Random pinning in a harmonic Union Jack lattice: the zero-point energy

Atoms of mass 1 on the infinite Union Jack lattice (a square lattice of A sites, with a B site in every square joined to its corners) have one displacement x each. An A site (1/2 of all) has 4 square bonds and 4 diagonal bonds, and a B site has 4 diagonal bonds. A bond costs ½K(x_i − x_j)², with K = 2 (square) and 1 (diagonal), and each A site has a tether 4x². Independently, with probability 1/2, each tether has its stiffness multiplied by 4.
Bound the quantum ground-state energy per atom, e, with ħ = 1.

Bounds and ranges, including those in percent, are rounded outwards (lower ends down, upper ends up). Gaps and other percentages come from the printed bounds.

Let ξ = 1 or 4 be the factor on a tether's stiffness, so that ξ_k = ⟨ξᵏ⟩ = 5/2, 17/2, 65/2, 257/2. With D the force-constant matrix in mass-weighted coordinates, e = ½ tr √D per atom. This is 1.601004 to 1.601005 if every ξ = 1, and 2.151733 to 2.151734 if every ξ = 4. It is jointly concave in the ξ's and, as a trace norm, jointly convex in their square roots. By Jensen's inequality, the uniform crystal with ξ = 5/2 gives e ≤ 1.9048, and that with ξ = 9/4 = ⟨√ξ⟩² gives e ≥ 1.8590. Raising one ξ lowers D^(−1/2), and with it the slope of e in any other, so e is also concave in the probability. Two pure domains thus give e ≥ 1/2 × 1.601004 + 1/2 × 2.151733 ≥ 1.8763.

At most μ₀ = 1 mode per atom can have ω > 0. The moments μ_k = tr Dᵏ per atom are sums over closed walks on the atoms. Staying has the weight (12 + 8ξ)/m on A and 4/m on B, and stepping along a bond −K/m. Using one tether j times brings a factor ξ_j:
μ₁ = 8 + 4ξ₁ = 18
μ₂ = 92 + 96ξ₁ + 32ξ₂ = 604
μ₃ = 1256 + 1968ξ₁ + 1152ξ₂ + 256ξ₃ = 24288
μ₄ = 18692 + 38144ξ₁ + 30208ξ₂ + 1024ξ₁² + 12288ξ₃ + 2048ξ₄ = 1039748

Now 2e sums ω over the modes, and μ_k sums ω²ᵏ. By Hölder's inequality, e ≤ ½√(μ₀μ₁) ≤ 2.1214 and e ≥ ½√(μ₁³/μ₂) ≥ 1.5536. Polynomials that are nonnegative for ω ≥ 0 and have no odd power beyond ω, summed over the modes, do better:
(ω − 3)²(ω − 6)²(ω² + 18ω + 99) = ω⁶ − 108ω⁴ + 6075ω² − 26244ω + 32076 ≥ 0, so 52488e ≤ 32076μ₀ + 6075μ₁ − 108μ₂ + μ₃, or e ≤ 1.9144.
ω(ω − 4)²(ω − 7)²(149ω³ + 3278ω² + 25589ω + 74536) = 149ω⁸ − 20154ω⁶ + 987029ω⁴ − 25852400ω² + 58436224ω ≥ 0, so 116872448e ≥ 25852400μ₁ − 987029μ₂ + 20154μ₃ − 149μ₄, or e ≥ 1.7434.

Such polynomials with n double roots need the moments up to μ_2n, and the best roots are Gauss nodes. The moments are exact, from an expansion in the fluctuations of ξ with the listed number of terms.
n | μ_2n/μ_(2n−1) | terms | e ≥ | e ≤ | gap/upper bound | seconds from n − 1 to n
2 | 42.8 | 63 | 1.760 | 1.905 | 7.6% | 0.003
3 | 44.8 | 211 | 1.844 | 1.879 | 1.9% | 0.003
4 | 45.5 | 647 | 1.87419 | 1.87716 | 0.16% | 0.006
5 | 45.9 | 1899 | 1.87641 | 1.87702 | 0.032% | 0.01
6 | 46.2 | 5427 | 1.876721 | 1.876987 | 0.014% | 0.03
8 | 46.7 | 42213 | 1.876918 | 1.876957 | 0.0021% | 0.2
9 | 46.9 | 115978 | 1.876952 | 1.876957 | 0.00027% | 0.9
In all, 1.876952 ≤ e ≤ 1.876957.

The random mixture lies 0.031% to 0.032% above two pure domains. At other probabilities, with n = 11:
probability | μ₁ | μ₂ | e ≥ | e ≤ | excess over domains
0.1 | 13.2 | 296.8 | 1.656294 | 1.656297 | 0.013% to 0.014%
0.25 | 15 | 412 | 1.739135 | 1.739137 | 0.025% to 0.026%
0.75 | 21 | 796 | 2.014482 | 2.014483 | 0.021% to 0.022%
0.9 | 22.8 | 911.2 | 2.096865 | 2.096866 | 0.009% to 0.010%